Ground-state conditions on ⟨Z⟩ for the spin-1/2 XYZ model in a field on the bond-decorated diamond lattice, η = 0.8, Δ = 0.4, h = 1.5

Spins 1/2 with Pauli matrices X, Y, Z sit on the infinite diamond lattice with an extra site on every bond. Its 3D cell has six sites (A1, A2, B1 to B4), and B4(1,0,0) is B4 shifted by (1,0,0) cells. Each cell's eight bonds are equivalent, with J = 1: A1–B1, A1–B2, A1–B3, A1–B4(1,0,0), A2–B1, A2–B2(0,−1,0), A2–B3(0,0,1), A2–B4.
H = Σ J (XᵢXⱼ + η YᵢYⱼ + Δ ZᵢZⱼ) − h Σ Zᵢ counts each bond once, with η = 0.8, Δ = 0.4 and h = 1.5. Bound m(A), the mean of ⟨Z⟩ over the A sites, from both sides, for every periodic state that has the least energy per site, e.

Bounds and ranges are rounded outwards (lower ends down, upper ends up). Widths and percentages come from the printed numbers.

Let x be the mean of ⟨XX⟩ over the bonds, y that of ⟨YY⟩ over the bonds, z that of ⟨ZZ⟩ over the bonds and m(A), m(B) those of ⟨Z⟩ over each letter's sites. Then e = (4/3)x + (16/15)y + (8/15)z − 0.5 m(A) − m(B). A ground state is stationary, ⟨[H, O]⟩ = 0 for any local O. It is also stable, ⟨P†[H, P]⟩ ≥ 0, as no local operator P can lower its energy (Bratteli–Kishimoto–Robinson). Both conditions are linear in the state, so they survive averaging over symmetries.

Call A1 site 0 and its neighbours B1, B2, B3, B4(1,0,0) sites 1 to 4. Then
  [H, X₀]/2i = −1.5 Y₀ + 0.4 Y₀Z₁ + 0.4 Y₀Z₂ + 0.4 Y₀Z₃ + 0.4 Y₀Z₄ − 0.8 Z₀Y₁ − 0.8 Z₀Y₂ − 0.8 Z₀Y₃ − 0.8 Z₀Y₄
  [H, Y₀]/2i = 1.5 X₀ − 0.4 X₀Z₁ − 0.4 X₀Z₂ − 0.4 X₀Z₃ − 0.4 X₀Z₄ + Z₀X₁ + Z₀X₂ + Z₀X₃ + Z₀X₄
For P = aX₀ + ibY₀, stability reads a²(1.5 m(A) − 1.6 z − 3.2 y) + 2ab(−1.5 + 1.6 m(B)) + b²(1.5 m(A) − 1.6 z − 4x) ≥ 0 for all real a and b. In particular a = ±b gives 3m(A) − 3.2 z − 3.2 y − 4x − 3 + 3.2 m(B) ≥ 0 and 3m(A) − 3.2 z − 3.2 y − 4x + 3 − 3.2 m(B) ≥ 0.
Stationarity of Y₀X₁, with equivalent strings merged and A2 as site 5, is
  m(A) − 0.8 m(B) + 1.5 x − 1.5 y − 1.2 ⟨X₀X₁Z₂⟩ + 0.4 ⟨Y₀Y₁Z₅⟩ − 0.8 ⟨Y₀Z₁Y₅⟩ + 3⟨Z₀X₁X₂⟩ = 0.

Any state bounds e from above. These repeat a unit along the given cell vectors, perhaps with commuting or disjoint gates on top, so that interval arithmetic can evaluate them on the infinite lattice.
optimized unit | repeated by | e ≤
six unentangled spins | (1,0,0) (0,1,0) (0,0,1) | −1.6829
six spins with 8 commuting gates exp(−iθSᶻSᶻ), one a bond, in local axes | (1,0,0) (0,1,0) (0,0,1) | −1.8553
one 16-site and one 8-site cluster | (1,1,1) (1,0,2) (1,−1,−1) | −1.8237
one 16-site and one 8-site cluster joined by six 4-site gates | (1,1,1) (1,0,2) (1,−1,−1) | −1.8865

The matrix ⟨P†Q⟩ over any list of operators is positive semidefinite in every state. A ground state averaged over symmetries keeps its energy, so entries can be equated under translations and 48 point operations, and many vanish or coincide by spin symmetries and time reversal. Optimizing over the remaining entries, or moments, is a semidefinite program, whose dual certificate is verified in interval arithmetic. Lists are centred on A1 and B1, with 1 included, and reach is the sum of an operator's sites' distances from the centre, in bonds. This positivity uses X, Y, Z to reach 5 (207+153); H's own bond strings to reach 5 (60+42); other Pauli strings on bonds to reach 3 (48+48); products of spins two steps apart to reach 2 (90+63). Stability uses X, Y, Z to reach 4 (99+99); bond strings to reach 1 (36+18). The equations come from those short products O of two listed operators whose commutator needs no new moment. Each row minimizes and maximizes m(A), and also e where no trial energy is assumed.
row | constraints | moments | equations | m(A) | width, of the possible 2 | e | seconds for m(A)
1 | positivity, and e at most the unentangled state's | 877 | 0 | −0.761 to 0.589 | 68% | ≥ −1.9247 | 4
2 | positivity, and e at most the best trial state's | 877 | 0 | −0.341 to 0.226 | 28% | ≥ −1.9247 | 5
3 | positivity and stationarity, with no trial state | 877 | 39 | −0.997 to 0.999 | 99.8% | −1.9221 to 2.0444 | 4
4 | row 3, and stability for P on one site | 877 | 39 | −0.586 to 0.957 | 77% | −1.9221 to −0.9895 | 5
5 | row 3, and stability for sums of one-site operators | 993 | 60 | −0.495 to 0.660 | 58% | −1.9221 to −1.0814 | 5
6 | row 5, with bond strings in those sums | 1290 | 102 | −0.433 to 0.299 | 37% | −1.9221 to −1.4789 | 9
7 | row 6 without stationarity | 1290 | 0 | −0.451 to 0.329 | 39% | −1.9247 to −1.4614 | 7
8 | row 6, and e at most the best trial state's | 1290 | 102 | −0.221 to 0.075 | 15% | ≥ −1.9221 | 7
9 | row 8 with longer lists | 3211 | 287 | −0.158 to 0.038 | 9.8% | ≥ −1.9056 | 87

Row 9 takes H's own bond strings to reach 7 (96+96); other Pauli strings on bonds to reach 5 (120+84); three-spin products on connected triples to reach 3 (270+189) for positivity and X, Y, Z to reach 5 (207+153); bond strings to reach 3 (72+72) for stability. The trial energy alone (row 2) leaves a window of 0.567, stability and stationarity alone (row 6) leave 0.732, and together (row 8) they leave 0.296. With no wavefunction at all, the conditions prove e ≤ −1.4789, which is weaker than even the unentangled state.

The rows' certificates aren't printed. Row 9 gives the best lower bound on e, and a trial state the best upper one. So −1.9056 ≤ e ≤ −1.8865, which is 0.2036 to 0.2227 below the unentangled state's −1.6829. Diagonalizing 12 sites with periods (1,0,0) (1,−1,1) (0,1,1) gives an uncertified −1.9249, which the lower bound rules out for the infinite lattice.
The result is −0.158 ≤ m(A) ≤ 0.038, from row 9. The unentangled state has 0.177, which is ruled out, and the best trial state has −0.040. Row 8 also bounds other symmetry-averaged means:
mean | proved range
x | −0.710 to −0.460
y | −0.511 to −0.255
z | −0.395 to −0.147
XX on A1–A2 (2 steps apart) | 0.232 to 0.738
XX on A1–B4 (3 steps apart) | −0.634 to −0.137
XX on A1–A1(1,0,0) (4 steps apart) | 0.084 to 0.772

At other fields, row 6 needs no trial state to give:
h | m(A) | e | width of e's range, relative to its lower end
0.5 | −0.449 to 0.512 | −1.6278 to −0.7142 | 56%
1 | −0.440 to 0.525 | −1.7520 to −1.0072 | 43%
2 | −0.418 to 0.392 | −2.1236 to −1.7518 | 18%
2.5 | −0.249 to 0.615 | −2.3635 to −2.0407 | 14%
3.5 | 0.520 to 0.986 | −3.0172 to −2.9720 | 1.5%